Four strictly correlated electrons in a row of two model atoms

On a continuous line, the density ρ is a sum of normalized peaks, with weights 1.75 for exp(−2|x|) and 2.25 for exp(−2|x − 3|). Pairs at distance d repel with w = 1/(d + 1). V is the least mean repulsion of any plan, a joint distribution of the four positions with density ρ.

Bounds on the repulsion are rounded outwards (lower ones down, upper ones up), but the terms of a sum to the nearest. Gaps come from the printed numbers.

Let N(x) be the mean number to the left of x. For falling, convex w, Seidl's plan is optimal (Colombo, De Pascale and Di Marino): draw t uniformly from (0, 1), and put the electrons where N(x) = t, t + 1, t + 2 and t + 3. It keeps the count in every interval as steady as whole numbers allow. Here the electrons' territories meet at x = 0.07, 2.27 and 3.06.

To bound its energy, cut t into K equal slices. Since w is convex, a pair's mean repulsion in a slice is at least w at its mean distance (Jensen), and at most the chord of w there, drawn across all distances that the positions' ranges allow (w at the least, if they are unbounded). For K = 5, with the chords from unrounded positions:
t | ranges of the positions | mean positions | repulsion ≥ | ≤
0 to 0.2 | −∞ to −0.74, 0.07 to 0.23, 2.27 to 2.55, 3.06 to 3.17 | −1.240, 0.148, 2.420, 3.114 | 0.4188 + 0.2146 + 0.1868 + 0.3056 + 0.2521 + 0.5903 ≥ 1.968 | 2.167
0.2 to 0.4 | −0.74 to −0.39, 0.23 to 0.45, 2.55 to 2.73, 3.17 to 3.32 | −0.546, 0.330, 2.644, 3.240 | 0.5330 + 0.2387 + 0.2089 + 0.3018 + 0.2558 + 0.6266 ≥ 2.164 | 2.187
0.4 to 0.6 | −0.39 to −0.19, 0.45 to 0.83, 2.73 to 2.86, 3.32 to 3.52 | −0.2848, 0.6189, 2.7980, 3.4098 | 0.5253 + 0.2449 + 0.2130 + 0.3146 + 0.2638 + 0.6204 ≥ 2.182 | 2.206
0.6 to 0.8 | −0.19 to −0.05, 0.83 to 1.68, 2.86 to 2.97, 3.52 to 3.86 | −0.115, 1.218, 2.916, 3.671 | 0.4286 + 0.2481 + 0.2089 + 0.3706 + 0.2896 + 0.5698 ≥ 2.115 | 2.167
0.8 to 1 | −0.05 to 0.07, 1.68 to 2.27, 2.97 to 3.06, 3.86 to ∞ | 0.0134, 2.0177, 3.0126, 4.3646 | 0.3329 + 0.2501 + 0.1869 + 0.5013 + 0.2988 + 0.4252 ≥ 1.995 | 2.251

Averaging over the slices, with the last upper bound standing for V in gap/V:
K | V ≥ | V ≤ | gap/V | time
1 | 2.04 | 3.65 | 77% | 0.01 s
2 | 2.06 | 2.56 | 24% | 0.01 s
5 | 2.0848 | 2.1956 | 5.3% | 0.02 s
20 | 2.0927 | 2.1068 | 0.67% | 0.07 s
100 | 2.09392 | 2.09554 | 0.077% | 0.3 s
500 | 2.094053 | 2.094270 | 0.010% | 2 s

The dual certificate is the Kantorovich potential u, whose slope at x is the leftward force from the other electrons when one is at x. With u(−∞) = 0, uncertified and from unrounded positions:
x | ρ | N(x) | the others | u′ | u
−2 | 0.032 | 0.016 | 0.1, 2.3, 3.1 | 0.17 | 0.68
−1.5 | 0.087 | 0.044 | 0.1, 2.3, 3.1 | 0.22 | 0.78
−1 | 0.24 | 0.119 | 0.2, 2.5, 3.1 | 0.30 | 0.91
−0.5 | 0.65 | 0.323 | 0.4, 2.7, 3.3 | 0.39 | 1.08
0 | 1.8 | 0.878 | 2.0, 3.0, 4.1 | 0.21 | 1.26
0.5 | 0.66 | 1.436 | −0.4, 2.8, 3.3 | −0.13 | 1.23
1 | 0.28 | 1.652 | −0.1, 2.9, 3.6 | −0.02 | 1.19
1.5 | 0.20 | 1.762 | −0.1, 2.9, 3.8 | 0.11 | 1.21
2 | 0.34 | 1.886 | 0.0, 3.0, 4.1 | 0.24 | 1.30
2.5 | 0.84 | 2.158 | −0.9, 0.2, 3.1 | 0.23 | 1.41
3 | 2.3 | 2.873 | 0.0, 2.0, 4.1 | −0.07 | 1.51
3.5 | 0.83 | 3.585 | −0.2, 0.8, 2.9 | −0.49 | 1.29
4 | 0.31 | 3.847 | 0.0, 1.9, 3.0 | −0.39 | 1.07
4.5 | 0.11 | 3.944 | 0.0, 2.2, 3.0 | −0.29 | 0.90
5 | 0.041 | 3.979 | 0.1, 2.2, 3.0 | −0.21 | 0.78

Moving the peaks, with their shapes fixed (K = 200):
centres | V ≥ | V ≤
0, 1.5 | 2.68743 | 2.68822
0, 2.25 | 2.33471 | 2.33544
0, 4.5 | 1.81206 | 1.81269
0, 6 | 1.65689 | 1.65751